Spin- and valley-polarized electrons in graphene's n = 1 Landau level at ν = 1/3 with Coulomb repulsion: bounds in the thermodynamic limit

Spin- and valley-polarized electrons are restricted to graphene's n = 1 Landau level of the infinite plane, at filling ν = 1/3. In units of the magnetic length ℓ and e²/ℓ, the potential's Fourier transform is 2πf(q)/q with f = 1, the level's form factor is F(q) exp(−q²/4) with F = 1 − (1/4) q², and a uniform background cancels the q = 0 term. Bound e, the least energy per particle of a translation-invariant state.

Bounds are rounded outwards (lower ones down, upper ones up). Gaps come from the printed numbers.

A full level has the exchange energy −X, with X = ½∫ f F² exp(−q²/2) dq ≈ 0.43083 (rounded up), and uniform Hartree–Fock has e₀ = −νX ≈ −0.1436. Fourier components b_G of the local filling add Σ b_G² U(G)/(2ν), where U is the direct minus the exchange potential. These periodic states (the crystals are triangular), averaged over translations, bound e from above. Each shows its first shells with |b_G| > 0.002, with U at the unrounded G, and r collects the other shells and the rounding.
Stripes of wave number 1.45, G ≈ 1.45, 2.90, 5.80: e₀ + (3/2)·[2·0.276²·(−0.624) + 2·0.138²·(−0.405) + 2·0.069²·(−0.178) + r] ≤ −0.313, with r ≈ −0.001.
Electron crystal, G ≈ 1.56, 2.69, 3.11: e₀ + (3/2)·[6·0.182²·(−0.630) + 6·0.055²·(−0.441) + 6·0.029²·(−0.372) + r] ≤ −0.3462, with r ≈ −3×10⁻⁶.
Two-electron bubbles, G ≈ 1.10, 1.90, 2.20: e₀ + (3/2)·[6·0.172²·(−0.497) + 6·0.013²·(−0.596) + 6·0.021²·(−0.539) + r] ≤ −0.301, with r ≈ −0.015.
Three-electron bubbles, G ≈ 0.90, 1.56, 1.80: e₀ + (3/2)·[6·0.170²·(−0.298) + 6·0.006²·(−0.630) + 6·0.027²·(−0.612) + r] ≤ −0.250, with r ≈ −0.017.

The pair projector on relative angular momentum m has the Fourier transform 4π L_m(q²) exp(−q²/2), with Laguerre's L_m. A positive-definite interaction costs at least its Hartree energy less its self-energy, which for that projector is ν − (−1)^m per particle. Pairs with even m don't occur, so their energies can be changed freely, and the others can be lowered. So add any pair energies w_m with w_m ≤ 0 for odd m and P(q) = f F² + 2q Σ w_m L_m(q²) ≥ 0 for q ≥ 0. Then e ≥ −X − (2/3) Σ_even w_m + (4/3) Σ_odd w_m.
With w₀, …, w₂ = −0.096, −0.039, 0, Σ w_m L_m(x) = −0.135 + 0.039 x, at x = q². An exact root count shows P ≥ 0, with a local minimum of 0.00015 at q ≈ 1.73. So e ≥ −0.43083 + (−2/3)·(−0.096) + (4/3)·(−0.039) ≥ −0.4189.
With w₀, …, w₄ = −0.1896, −0.0781, −0.0289, 0, 0.0029, Σ w_m L_m(x) = −0.2937 + 0.1243 x − 0.0115 x²/2! − 0.0116 x³/3! + 0.0029 x⁴/4!, at x = q². An exact root count shows P ≥ 0, with local minima of 0.00022 at q ≈ 1.59 and 0.0090 at q ≈ 3.07. So e ≥ −0.43083 + (−2/3)·(−0.2156) + (4/3)·(−0.0781) ≥ −0.3913.

The table gives the best such bound, with w_m to six places, as more m are used, so its rows are separate certificates that can beat the more coarsely rounded working above. It also describes the dual optimum (uncertified): the rings where P = 0, which carry all its structure factor, and its pairs per particle in each channel, which would be 2/3 without correlations.
m ≤ | e ≥ | gap | first rings, q | pairs, m = 1, 3, … | time
0 | −0.4309 | 42% | – | – | 80 ms
2 | −0.4188 | 36% | 1.73 | 0 | 0.3 s
4 | −0.3912 | 22% | 1.59, 3.08 | 0, 6×10⁻⁶ | 0.4 s
6 | −0.3912 | 22% | 1.59, 3.08 | 0, 6×10⁻⁶, 3.20 | 0.4 s
8 | −0.3912 | 22% | 1.59, 3.08 | 0, 1×10⁻⁵, 3.20, 0.45 | 0.3 s
12 | −0.3897 | 21% | 1.57, 2.62, 3.21 | 0, 0.14, 2.69, 0.22 | 0.4 s
20 | −0.3890 | 21% | 1.55, 2.23, 2.86 | 0, 0.19, 2.48, 0.45 | 0.5 s
32 | −0.3889 | 21% | 1.55, 2.10, 2.60 | 0, 0.20, 2.43, 0.50 | 1 s
So −0.3889 ≤ e ≤ −0.3462, with the lower bound from the row m ≤ 32, whose own certificate isn't printed. Gaps are shares of e₀ − (−0.3462) = 0.2026, and include the trial state's error.

Other fillings, with m ≤ 20:
ν | e ≥ | e ≤ | best state tried
1/6 | −0.2992 | −0.2868 | electron crystal
1/4 | −0.3525 | −0.3263 | electron crystal
2/5 | −0.4081 | −0.3544 | electron crystal
1/2 | −0.4262 | −0.3613 | electron crystal